Spectral gap of a quantum graph with nine vertices and 16 wires

The wires are AB, AC, AH, BD, BH, CI, DE, FI, GI of length 1; AI, CD, DF, EF, EH, FG, GH of length 3. The Hamiltonian is −d²/dx², with ψ continuous and outgoing slopes that add up to zero at each vertex, so λ₁ = 0. Bound the gap λ₂. Which wire's length matters most?

Bounds are rounded outwards (lower ones down, upper ones up). Percentages and ratios come from the printed bounds.

No single cut disconnects the graph, so rearrangement compares it with a ring of the same length 30: λ₂ ≥ π²/225 ≥ 0.0438.

From above, take ψ linear on each wire, with A = −3, B = −6, C = 0, D = −7, E = −8, F = 7, G = 11, H = −5, I = 7.

wire | ℓ | ∫ψ′² | ∫ψ | ∫ψ²
AB | 1 | 9 | −9/2 | 21
AC | 1 | 9 | −3/2 | 3
AH | 1 | 4 | −4 | 49/3
AI | 3 | 100/3 | 6 | 37
BD | 1 | 1 | −13/2 | 127/3
BH | 1 | 1 | −11/2 | 91/3
CD | 3 | 49/3 | −21/2 | 49
CI | 1 | 49 | 7/2 | 49/3
DE | 1 | 1 | −15/2 | 169/3
DF | 3 | 196/3 | 0 | 49
EF | 3 | 75 | −3/2 | 57
EH | 3 | 3 | −39/2 | 129
FG | 3 | 16/3 | 27 | 247
FI | 1 | 0 | 7 | 49
GH | 3 | 256/3 | 9 | 91
GI | 1 | 16 | 9 | 247/3
all | 30 | 1121/3 | 1/2 | 976

With its mean removed, λ₂ ≤ (1121/3)/(976 − (1/2)²/30) = 44840/117119 ≤ 0.3829.

On all such functions, ∫ψ′² − 0.36∫ψ² has the diagonal (2.613, 2.64, 1.733, 1.707, 0.8267, 0.8, 0.8267, 1.707, 2.613) and the off-diagonals −1.06 for ℓ = 1 and −0.5133 for ℓ = 3. Of its pivots 2.61, 2.21, 1.22, 0.774, −0.625, 2.83, 0.733, 1.23, 0.420, one is negative, so these functions' gap exceeds 0.36. The rest of a general ψ vanishes at the vertices, adds its energy without a cross term, and costs at least π²/9. By Cauchy–Schwarz, 1/λ₂ ≤ 1/0.36 + 9/π², so λ₂ ≥ 0.2710. Dividing the wires into equal elements, the same two arguments give:

length | nodes | lower | upper | width/upper | time
1 | 23 | 0.322 | 0.334 | 3.6% | 2 ms
1/2 | 53 | 0.3240 | 0.3268 | 0.86% | 4 ms
1/4 | 113 | 0.32444 | 0.32512 | 0.21% | 9 ms
1/8 | 233 | 0.32453 | 0.32471 | 0.055% | 40 ms

On a wire of length ℓ, a solution of energy k² is fixed by its end values, which allows an exact count. The number of levels below k² is Σ⌊kℓ/π⌋ plus the number of negative Gaussian pivots of the vertex matrix with diagonal Σ cot kℓ and off-diagonals −1/sin kℓ.

Here every kℓ is below π, so only the pivots count.

k | pivots, A to I | count
0.5697 | 4.54, 3.93, 2.08, 1.07, −1.93, 4.14, 1.04, 1.35, 0.00034 | 1
0.56971 | 4.54, 3.93, 2.08, 1.07, −1.93, 4.14, 1.04, 1.35, −0.00029 | 2

The count alone gives 0.324558 ≤ λ₂ ≤ 0.324570, and its lower bound is 7.4 times the first one.

Shortening a wire cannot lower λ₂. Here each in turn loses a length of 1/2.

wire | trial ψ at its vertices | new λ₂ ≥ | new λ₂ ≤ | change of midpoint
GH | 11, −5 | 0.34110 | 0.34111 | +5.1%
EF | −8, 7 | 0.33769 | 0.33770 | +4.0%
DF | −7, 7 | 0.33488 | 0.33489 | +3.2%
AI | −3, 7 | 0.33041 | 0.33042 | +1.8%
CD | 0, −7 | 0.33003 | 0.33004 | +1.7%
CI | 0, 7 | 0.34366 | 0.34367 | +5.9%
FG | 7, 11 | 0.34583 | 0.34584 | +6.6%
GI | 11, 7 | 0.34096 | 0.34097 | +5.1%
AB | −3, −6 | 0.33066 | 0.33067 | +1.9%
AC | −3, 0 | 0.32766 | 0.32768 | +0.96%
EH | −8, −5 | 0.33570 | 0.33571 | +3.4%
AH | −3, −5 | 0.32752 | 0.32753 | +0.91%
BD | −6, −7 | 0.33002 | 0.33003 | +1.7%
BH | −6, −5 | 0.32824 | 0.32825 | +1.1%
DE | −7, −8 | 0.33174 | 0.33175 | +2.2%
FI | 7, 7 | 0.32992 | 0.32993 | +1.7%

Among these, the largest rise is 6.6%, for FG.